A sum of squares for spinless fermions on a graph of six sites and nine bonds

The c are fermion operators, and n = c†c. There are N particles. Enclose the lowest eigenvalue E₀ of
  (a) H = −n₁n₂ − n₁n₃ − n₂n₃ − n₂n₄ − n₂n₅ − n₂n₆ − n₃n₄ − n₃n₅ − n₃n₆ − (3c†₁c₂ + 3c†₁c₃ + 3c†₂c₃ + 3c†₂c₄ + 3c†₂c₅ + 3c†₂c₆ + 3c†₃c₄ + 3c†₃c₅ + 3c†₃c₆ + h.c.); N = 3
  (b) H = 2n₁n₂ + 2n₁n₃ + 2n₂n₃ + 2n₂n₄ + 2n₂n₅ + 2n₂n₆ + 2n₃n₄ + 2n₃n₅ + 2n₃n₆ − (c†₁c₂ + c†₁c₃ + 3c†₂c₃ + c†₂c₄ + c†₂c₅ + c†₂c₆ + c†₃c₄ + c†₃c₅ + c†₃c₆ + h.c.); N = 2

Bounds are rounded outwards (lower ones down, upper ones up). Unless stated otherwise, percentages come from the rounded numbers as printed.

(a) The aim is to write the energy as a constant plus squares A†A, whose means cannot be negative. H is unchanged by complex conjugation and the site permutations (1 4 5 6), (1 4) and (2 3). Average the ground state over the group that these generate, and write ≃ between operators that then have equal means. Then H ≃ −48c†₁c₂ − 6c†₂c₃ − 8n₁n₂ − n₂n₃. Take
  A₁ = 4c₁ − 9c₂ − 4c₃ + 4c₄ + 6c₅ + 4c₆ + 2n₃c₂ + 3n₅c₂
    A₁†A₁ = 16n₁ + 81n₂ + 16n₃ + 16n₄ + 36n₅ + 16n₆ − 32n₂n₃ − 45n₂n₅ + 12n₂n₃n₅ − (36c†₁c₂ + 16c†₁c₃ − 16c†₁c₄ − 24c†₁c₅ − 16c†₁c₆ − 36c†₂c₃ + 36c†₂c₄ + 54c†₂c₅ + 36c†₂c₆ + 16c†₃c₄ + 24c†₃c₅ + 16c†₃c₆ − 24c†₄c₅ − 16c†₄c₆ − 24c†₅c₆ − 8n₃c†₁c₂ − 8n₃c†₂c₄ − 12n₃c†₂c₅ − 8n₃c†₂c₆ − 12n₅c†₁c₂ + 12n₅c†₂c₃ − 12n₅c†₂c₄ − 12n₅c†₂c₆ + h.c.) ≃ 84n₁ + 97n₂ − 468c†₁c₂ + 240c†₁c₄ + 72c†₂c₃ − 45n₁n₂ − 32n₂n₃ − 24n₁c†₂c₃ + 72n₁c†₂c₄ + 72n₂c†₁c₃ + 12n₁n₂n₃
  A₂ = 4c†₁ + 9c†₂ + 8c†₃ + 4c†₄ + 6c†₅ + 4c†₆ + 3n₅c†₂
    A₂†A₂ = 229 − 16n₁ − 81n₂ − 64n₃ − 16n₄ + 27n₅ − 16n₆ − 63n₂n₅ − (36c†₁c₂ + 32c†₁c₃ + 16c†₁c₄ + 24c†₁c₅ + 16c†₁c₆ + 72c†₂c₃ + 36c†₂c₄ + 72c†₂c₅ + 36c†₂c₆ + 32c†₃c₄ + 48c†₃c₅ + 32c†₃c₆ + 24c†₄c₅ + 16c†₄c₆ + 24c†₅c₆ + 12n₅c†₁c₂ + 24n₅c†₂c₃ + 12n₅c†₂c₄ + 12n₅c†₂c₆ + h.c.) ≃ 229 − 21n₁ − 145n₂ − 648c†₁c₂ − 240c†₁c₄ − 144c†₂c₃ − 63n₁n₂ − 48n₁c†₂c₃ − 72n₁c†₂c₄
  A₃ = 2n₂ − 2c†₂c₄ + 3c†₄c₂ − 3c†₄c₃ − n₃n₄
    A₃†A₃ = 13n₂ + 9n₃ + 4n₄ − 13n₂n₄ − 8n₃n₄ − 4n₂n₃n₄ − (9c†₂c₃ + 4c†₂c₄ + 6n₂c†₃c₄ + 3n₃c†₂c₄ − 9n₄c†₂c₃ + h.c.) ≃ 4n₁ + 22n₂ − 8c†₁c₂ − 18c†₂c₃ − 21n₁n₂ + 18n₁c†₂c₃ − 18n₂c†₁c₃ − 4n₁n₂n₃
  (Σn − 3) ≃ −3 + 4n₁ + 2n₂, whose mean is 0
Let W = A₁†A₁ + A₂†A₂ + 4A₃†A₃ − 20(Σn − 3), and compare it with the energy term by term:
operator | coefficient in W | in 24H
c†₁c₂ | −468 − 648 + 4·(−8) = −1148 | −1152
c†₂c₃ | 72 − 144 + 4·(−18) = −144 | −144
n₁n₂ | −45 − 63 + 4·(−21) = −192 | −192
n₂n₃ | −32 | −24
n₁ | 84 − 21 + 4·4 − 20·4 = −1 | 0
c†₁c₄ | 240 − 240 = 0 | 0
n₂c†₁c₃ | 72 + 4·(−18) = 0 | 0
n₁c†₂c₄ | 72 − 72 = 0 | 0
n₂ | 97 − 145 + 4·22 − 20·2 = 0 | 0
n₁c†₂c₃ | −24 − 48 + 4·18 = 0 | 0
n₁n₂n₃ | 12 + 4·(−4) = −4 | 0
1 | 229 − 20·(−3) = 289 | 0
So 24H ≃ W − 289 + n₁ − 4c†₁c₂ + 8n₂n₃ + 4n₁n₂n₃. As ⟨W⟩ ≥ 0 and products of n's have means in [0, 1] and the other terms in [−½, ½], E₀ ≥ (−289 − 2)/24 = −97/8 = −12.125.

For an upper bound, fill the orthogonal orbitals (−1, 0, 0, 0, 1, 0), (1, 2, 2, 1, 1, 1) and (−1, 0, 0, 2, −1, 0). Then γᵢⱼ = ⟨c†ᵢcⱼ⟩ is the sum of vᵢvⱼ/|v|² over the orbitals v, so γ₁₁ = γ₄₄ = γ₅₅ = 3/4, γ₂₂ = γ₃₃ = γ₂₃ = 1/3, γ₆₆ = 1/12, γ₁₂ = γ₁₃ = γ₂₄ = γ₂₅ = γ₂₆ = γ₃₄ = γ₃₅ = γ₃₆ = 1/6. By Wick's theorem, ⟨nᵢnⱼ⟩ = γᵢᵢγⱼⱼ − γᵢⱼ², so ⟨n₁n₂⟩ = ⟨n₁n₃⟩ = ⟨n₂n₄⟩ = ⟨n₂n₅⟩ = ⟨n₃n₄⟩ = ⟨n₃n₅⟩ = 2/9, ⟨n₂n₃⟩ = ⟨n₂n₆⟩ = ⟨n₃n₆⟩ = 0. This gives −48·(1/6) − 6·(1/3) = −10 from the hopping and −6·(2/9) = −4/3 from the interaction. So ⟨H⟩ = −34/3 ≤ −11.3333.

Hence −12.125 ≤ E₀ ≤ −11.3333, a gap of 7.9% of the energy that the trial state gains by hopping (10). Numerically (uncertified) E₀ ≈ −11.3459, so the lower bound has 98% of the slack. Of the unrounded lower bound's slack in the ground state, in shares rounded to add up, the squares in turn hold 16%, 35%, 39%, and the leftover terms 10%.

(b) Average as before. Then H ≃ −16c†₁c₂ − 6c†₂c₃ + 16n₁n₂ + 2n₂n₃. Take
  A₁ = 2c†₁ + 4c†₂ + 5c†₃ + 2c†₄ + 2c†₅ + 2c†₆ − n₂c†₃ − 2n₂c†₅ − 2n₃c†₅ − 4n₅c†₂ − 4n₅c†₃
    A₁†A₁ = 57 − 4n₁ − 29n₂ − 29n₃ − 4n₄ − 44n₅ − 4n₆ + 17n₂n₃ + 28n₂n₅ + 28n₃n₅ − 16n₂n₃n₅ − (8c†₁c₂ + 10c†₁c₃ + 4c†₁c₄ + 4c†₁c₅ + 4c†₁c₆ + 16c†₂c₃ + 8c†₂c₄ + 8c†₂c₆ + 10c†₃c₄ + 10c†₃c₆ + 4c†₄c₅ + 4c†₄c₆ + 4c†₅c₆ − 2n₂c†₁c₃ − 4n₂c†₁c₅ − 2n₂c†₃c₄ − 2n₂c†₃c₆ − 4n₂c†₄c₅ − 4n₂c†₅c₆ − 4n₃c†₁c₅ − 4n₃c†₄c₅ − 4n₃c†₅c₆ − 8n₅c†₁c₂ − 8n₅c†₁c₃ − 16n₅c†₂c₃ − 8n₅c†₂c₄ − 8n₅c†₂c₆ − 8n₅c†₃c₄ − 8n₅c†₃c₆ + h.c.) ≃ 57 − 56n₁ − 58n₂ − 108c†₁c₂ − 48c†₁c₄ − 32c†₂c₃ + 56n₁n₂ + 17n₂n₃ + 32n₁c†₂c₃ + 96n₁c†₂c₄ + 12n₂c†₁c₃ + 48n₂c†₁c₄ − 16n₁n₂n₃
  A₂ = 7n₂ − 3c†₂c₁ − 3c†₂c₃ − 3c†₂c₄ − c†₂c₅ − 3c†₂c₆ − 2n₂n₃ + 8n₂n₅
    A₂†A₂ = 9n₁ + 49n₂ + 9n₃ + 9n₄ + n₅ + 9n₆ − 9n₁n₂ − 33n₂n₃ − 9n₂n₄ + 175n₂n₅ − 9n₂n₆ − 32n₂n₃n₅ − (21c†₁c₂ − 9c†₁c₃ − 9c†₁c₄ − 3c†₁c₅ − 9c†₁c₆ + 21c†₂c₃ + 21c†₂c₄ + 7c†₂c₅ + 21c†₂c₆ − 9c†₃c₄ − 3c†₃c₅ − 9c†₃c₆ − 3c†₄c₅ − 9c†₄c₆ − 3c†₅c₆ + 9n₂c†₁c₃ + 9n₂c†₁c₄ + 3n₂c†₁c₅ + 9n₂c†₁c₆ + 9n₂c†₃c₄ + 3n₂c†₃c₅ + 9n₂c†₃c₆ + 3n₂c†₄c₅ + 9n₂c†₄c₆ + 3n₂c†₅c₆ − 6n₃c†₁c₂ − 6n₃c†₂c₄ − 2n₃c†₂c₅ − 6n₃c†₂c₆ + 24n₅c†₁c₂ + 24n₅c†₂c₃ + 24n₅c†₂c₄ + 24n₅c†₂c₆ + h.c.) ≃ 28n₁ + 58n₂ − 80c†₁c₂ + 72c†₁c₄ − 42c†₂c₃ + 148n₁n₂ − 33n₂n₃ − 48n₁c†₂c₃ − 144n₁c†₂c₄ − 20n₂c†₁c₃ − 72n₂c†₁c₄ − 32n₁n₂n₃
  (Σn − 2) ≃ −2 + 4n₁ + 2n₂, whose mean is 0
Let W = 3A₁†A₁ + 2A₂†A₂ + 28(Σn − 2):
operator | in W | in 30H
c†₁c₂ | 3·(−108) + 2·(−80) = −484 | −480
c†₂c₃ | 3·(−32) + 2·(−42) = −180 | −180
n₁n₂ | 3·56 + 2·148 = 464 | 480
n₂n₃ | 3·17 + 2·(−33) = −15 | 60
n₁ | 3·(−56) + 2·28 + 28·4 = 0 | 0
c†₁c₄ | 3·(−48) + 2·72 = 0 | 0
n₂c†₁c₃ | 3·12 + 2·(−20) = −4 | 0
n₁c†₂c₄ | 3·96 + 2·(−144) = 0 | 0
n₂c†₁c₄ | 3·48 + 2·(−72) = 0 | 0
n₂ | 3·(−58) + 2·58 + 28·2 = −2 | 0
n₁c†₂c₃ | 3·32 + 2·(−48) = 0 | 0
n₁n₂n₃ | 3·(−16) + 2·(−32) = −112 | 0
1 | 3·57 + 28·(−2) = 115 | 0
So 30H ≃ W − 115 + 2n₂ + 4c†₁c₂ + 16n₁n₂ + 75n₂n₃ + 4n₂c†₁c₃ + 112n₁n₂n₃. Thus E₀ ≥ (−115 − 2 − 2)/30 = −119/30 ≥ −3.9667.

For an upper bound, take the state (unnormalized; a ket lists its sites' occupations, and its own creation operators stand in the order of those sites):
  6|110000⟩ + 6|101000⟩ + 5|100100⟩ + 5|100010⟩ + 5|100001⟩ + 2|010100⟩ + 2|010010⟩ + 2|010001⟩ + 2|001100⟩ + 2|001010⟩ + 2|001001⟩ on sites 1, 2, 3, 4, 5 and 6, with ⟨c†₁c₂⟩ = ⟨c†₁c₃⟩ = ⟨c†₂c₄⟩ = ⟨c†₂c₅⟩ = ⟨c†₂c₆⟩ = ⟨c†₃c₄⟩ = ⟨c†₃c₅⟩ = ⟨c†₃c₆⟩ = 10/57, ⟨c†₂c₃⟩ = 16/57, ⟨n₁n₂⟩ = ⟨n₁n₃⟩ = 4/19, ⟨n₂n₃⟩ = 0, ⟨n₂n₄⟩ = ⟨n₂n₅⟩ = ⟨n₂n₆⟩ = ⟨n₃n₄⟩ = ⟨n₃n₅⟩ = ⟨n₃n₆⟩ = 4/171
This gives −16·(10/57) − 6·(16/57) = −256/57 from the hopping and 4·(4/19) + 12·(4/171) = 64/57 from the interaction. So ⟨H⟩ = −64/19 ≤ −3.3684.

Hence −3.9667 ≤ E₀ ≤ −3.3684, a gap of 13% of the energy that the trial state gains by hopping (4.491). Numerically E₀ ≈ −3.3723, so the lower bound has over 99% of the slack. The squares hold 32%, 32%, and the leftover terms 36%.